A quantum dot of 18 unit cubes in two layers

Layer 1:
A B · ·
C D E F
G H I J

Layer 2:
· K L ·
M N O ·
P Q R ·

Layers are stacked along z, with x to the right and y up the page. Bound the lowest eigenvalue λ of the continuum −∇² in the union of A to R, with ψ = 0 on its surface. How is the kinetic energy shared between the directions?

Bounds, including the ranges in percent, are rounded outwards (lower ones down, upper ones up). Gaps and those ranges come from the printed bounds.

Enlarging the dot lowers λ, so the enclosing 4×3×2 box gives λ ≥ π²(1/16 + 1/9 + 1/4) ≥ 4.180. The ball of the same volume 18, with a radius just under 1.6258, lies lower too (Faber–Krahn), so λ ≥ π²/1.6258² ≥ 3.733. Along a wall-to-wall chord of length ℓ, the kinetic energy is at least π²/ℓ² per unit probability. Summed over the axis-parallel chords through a point, 1/ℓ² is 1/16 + 1/9 + 1/4 = 61/144 in C, D, G and H; 1/9 + 1/9 + 1/4 = 17/36 in N, O, Q and R; 1/16 + 1/4 + 1/4 = 9/16 in E and I; 1/9 + 1/4 + 1/4 = 11/18 in B, K, M and P; 1/16 + 1/4 + 1 = 21/16 in F and J; 1/9 + 1/4 + 1 = 49/36 in A and L. So λ ≥ 61π²/144 ≥ 4.180.

A plane section, which costs at least its own lowest level (certified separately), can replace two of the chords. Each cube then pays for its section and for the chord normal to it.

normal | sections and their lower bounds | a cheapest cube | λ ≥
x | BDHKNQ 3.56; ACGMP, EILOR 4.69; FJ 12.33 | D: 3.56 + π²/16 | 4.17
y | CDEFMNO, GHIJPQR 3.49; ABKL 8.58 | C: 3.49 + π²/9 | 4.58
z | ABCDEFGHIJ 2.53; KLMNOPQR 2.72 | B: 2.53 + π²/4 | 4.99

The inscribed 3×2×2 box CDEGHIMNOPQR gives λ ≤ 11π²/18 ≤ 6.032. A better trial state mixes the normalized ground states of four boxes, each extended by zero: u₁ on CDEGHIMNOPQR (3×2×2, level 6.032), u₂ on ABCDGH (2×3×1, level 13.44), u₃ on BDHKNQ (1×3×2, level 13.44) and u₄ on KLNOQR (2×3×1, level 13.44). Where they overlap, (∫uᵢuⱼ, ∫∇uᵢ·∇uⱼ) is (0.394, 1.84) for u₁u₂ and u₁u₄; (0.580, 2.71) for u₁u₃; (0.360, 2.18) for u₂u₃ and u₃u₄. These are rounded to the safe side, and ψ = 20u₁ + u₂ + 2u₃ + u₄ has ∫ψ² ≥ 486.8 and ∫|∇ψ|² ≤ 2874.88, so λ ≤ 5.906.

Hersch's method gives each shared face its own number p, and adds p∫ψ² over that face to the energy on one side and −p∫ψ² on the other, which changes nothing in total. Each cube then separates into intervals with these Robin coefficients at their ends (∞ at walls), and λ is at least the lowest cube's level. The table gives each interval's two coefficients and its ground state, with rounded constants and coordinates measured within the cube, and adds up the exact levels, each rounded down.

cube | x ends: ground state | y | z | level ≥
A | (∞, −1.6): sinh(1.43x) | (−1.7, ∞): sinh(1.55(1−y)) | (∞, ∞): sin(πz) | −2.04 − 2.42 + 9.86 = 5.40
B | (1.6, ∞): sin(2.20(1−x)) | (−1.6, ∞): sinh(1.43(1−y)) | (∞, 0): sin(πz/2) | 4.83 − 2.04 + 2.46 = 5.25
C | (∞, −0.7): sin(0.921x) | (0.3, 1.7): cos(1.20y − 0.24) | (∞, 0.3): sin(1.74z) | 0.84 + 1.44 + 3.03 = 5.31
D | (0.7, 0.8): cos(1.15x − 0.55) | (0.3, 1.6): cos(1.18y − 0.25) | (∞, 0): sin(πz/2) | 1.32 + 1.39 + 2.46 = 5.17
E | (−0.8, 2.7): sinh(0.400(1−x) + 0.15) | (0.4, ∞): sin(1.79(1−y)) | (∞, −0.1): sin(1.50z) | −0.16 + 3.20 + 2.26 = 5.30
F | (−2.7, ∞): sinh(2.67(1−x)) | (0, ∞): cos(πy/2) | (∞, ∞): sin(πz) | −7.16 + 2.46 + 9.86 = 5.16
G | (∞, −0.6): sin(1.05x) | (∞, −0.3): sin(1.35y) | (∞, −0.1): sin(1.50z) | 1.10 + 1.82 + 2.26 = 5.18
H | (0.6, 0.4): cos(0.956x − 0.56) | (∞, −0.3): sin(1.35y) | (∞, 0): sin(πz/2) | 0.91 + 1.82 + 2.46 = 5.19
I | (−0.4, 2.7): sin(0.822(1−x) + 0.30) | (∞, −0.4): sin(1.26y) | (∞, 0.3): sin(1.74z) | 0.67 + 1.59 + 3.03 = 5.29
J | (−2.7, ∞): sinh(2.67(1−x)) | (∞, 0): sin(πy/2) | (∞, ∞): sin(πz) | −7.16 + 2.46 + 9.86 = 5.16
K | (∞, 1.6): sin(2.20x) | (−1.6, ∞): sinh(1.43(1−y)) | (0, ∞): cos(πz/2) | 4.83 − 2.04 + 2.46 = 5.25
L | (−1.6, ∞): sinh(1.43(1−x)) | (−1.7, ∞): sinh(1.55(1−y)) | (∞, ∞): sin(πz) | −2.04 − 2.42 + 9.86 = 5.40
M | (∞, −0.9): sin(0.542x) | (0.4, ∞): sin(1.79(1−y)) | (−0.3, ∞): sin(1.35(1−z)) | 0.29 + 3.20 + 1.82 = 5.31
N | (0.9, 0.6): cos(1.15x − 0.67) | (0.3, 1.6): cos(1.18y − 0.25) | (0, ∞): cos(πz/2) | 1.31 + 1.39 + 2.46 = 5.16
O | (−0.6, ∞): sin(1.05(1−x)) | (0.3, 1.7): cos(1.20y − 0.24) | (0.1, ∞): sin(1.63(1−z)) | 1.10 + 1.44 + 2.66 = 5.20
P | (∞, −0.6): sin(1.05x) | (∞, −0.4): sin(1.26y) | (0.1, ∞): sin(1.63(1−z)) | 1.10 + 1.59 + 2.66 = 5.35
Q | (0.6, 0.4): cos(0.956x − 0.56) | (∞, −0.3): sin(1.35y) | (0, ∞): cos(πz/2) | 0.91 + 1.82 + 2.46 = 5.19
R | (−0.4, ∞): sin(1.26(1−x)) | (∞, −0.3): sin(1.35y) | (−0.3, ∞): sin(1.35(1−z)) | 1.59 + 1.82 + 1.82 = 5.23

Hence λ ≥ 5.16, set by F, J and N, which beats the planes' 4.99. Subdividing tightens this. Each row below uses the optimal p on its grid for the lower bound, and Rayleigh–Ritz with piecewise triquadratic functions for the upper one. Graded parts grow as 1:3:5 from both ends.

parts per side | numbers p | functions | lower | upper | gap/upper | time
1 | 30 | 65 | 5.23 | 5.58 | 6.3% | 10 ms
2 equal | 336 | 803 | 5.32 | 5.51 | 3.4% | 60 ms
4 equal | 3072 | 7751 | 5.397 | 5.484 | 1.6% | 0.7 s
4 graded | 3072 | 7751 | 5.420 | 5.478 | 1.1% | 1.0 s
6 graded | 10800 | 27755 | 5.444 | 5.474 | 0.55% | 7.5 s

Let T be the ground state's kinetic energy along one axis. Multiplying that term by t is the same as dividing lengths along the axis by √t, and the new level is at most 5.474 + (t − 1)T.

axis | t | lower | upper | hence
x | 0.64 | 4.985 | 5.040 | T ≤ 1.36
x | 1.44 | 5.908 | 5.969 | T ≥ 0.986
y | 0.64 | 4.789 | 4.827 | T ≤ 1.91
y | 1.44 | 6.137 | 6.217 | T ≥ 1.50
z | 0.64 | 4.481 | 4.539 | T ≤ 2.76
z | 1.44 | 6.545 | 6.601 | T ≥ 2.43

With 5.444 ≤ λ ≤ 5.474, T is 18% to 25% of λ along x (the best trial state has 21.1%), 27% to 36% of λ along y (the best trial state has 31.8%) and 44% to 51% of λ along z (the best trial state has 47.1%).